6 repelling beads joined by 8 springs

Classical beads a to f move in a plane. Each of the springs ab, ac, ad, bc, bd, be, bf, cd has the energy r²/2, and each of the 15 pairs of beads adds 1/r², r being their distance. Springs can cross. Enclose the lowest energy E₀.

Bounds are rounded outwards (lower ones down, upper ones up), the best c down, and energies in other dimensions up. Unless stated otherwise, gaps come from the printed bounds.

For any w > 0, 1/r² ≥ m(w) − wr²/2 with m = √(2w), and equality at w = 2/r⁴. Giving each pair a weight w leaves Σ m(w) plus a quadratic form in the positions, with the matrix Ω = L − L(w), where L is the springs' graph Laplacian and L(w) that of the weights. So Ω ⪰ 0 proves E₀ ≥ Σ m(w).

Equal weights. The degrees are 3, 5, 3, 3, 1, 1, and det(λ − L) = λ(λ − 1)²(λ − 4)²(λ − 6). Its lowest nonzero root, 1, must cover the eigenvalue 6w of L(w), so w = 0.1666 (rounded down) and E₀ ≥ 8.65.

Paths. There are 8, 7 pairs at graph distances D = 1, 2. Try w = c/D⁴. By Cauchy–Schwarz a pair's r² is at most D times the sum of r² along a shortest path, so it loads each spring there by c/D³, shared equally among such paths. The loads, divided by c, are
be bf: 1 + 4/8 = 1.5
ab bc bd: 1 + 2/8 = 1.25
ac ad cd: 1
Loads up to 1 keep Ω ⪰ 0, so c ≈ 0.6667. The unrounded c gives m ≈ 1.1547, 0.2887 and E₀ ≥ 11.25. Testing Ω directly allows c = 0.7619, for 12.03.

Free weights. E is convex in the Gram matrix of the beads, so its minimum in 5 dimensions is easy to find, and its unrounded distances give the best w, here rounded down.
pairs | D | r | w | m | r in 2D
ab bc bd | 1 | 1.276 | 0.754 | 1.2280 | 1.14–1.67
ac ad cd | 1 | 1.178 | 1.03 | 1.4353 | 1.04–1.40
be bf | 1 | 1.370 | 0.567 | 1.0649 | 1.38
ae af ce cf de df | 2 | 2.343 | 0.0663 | 0.3641 | 1.92–2.84
ef | 2 | 2.034 | 0.116 | 0.4817 | 1.91
Ω has the diagonal 0.053, 1.604, 0.053, 0.053, 0.118, 0.118, and exact elimination finds only the positive pivots 0.05, 0.471, 0.01, 0.0006, 0.001. So E₀ ≥ 12.78. Weights of 14 digits (<0.01 s) give 12.80, and with the best of 150 descents in 2D,
12.80 ≤ E₀ ≤ 13.36.

Relative to the upper bound, the gap is 35% with equal weights, 16% with paths, 10% with the best c and 4.2% with free weights. The relaxed optimum spans 4 dimensions (numerically), with Σx² = 4.86, 2.07, 0.694, 0.694 along its principal axes. The trial has Σx² = 6.07, 2.80. Of the gap, from unrounded values, under 0.1% is the quadratic form Ω, and the tangents lose over 99.9%, led by the rows of ab (45.4%), ac (31.6%) and ae (22.2%). The best energies found in 1D (17.55) and in 3D (12.84) obey the same bound.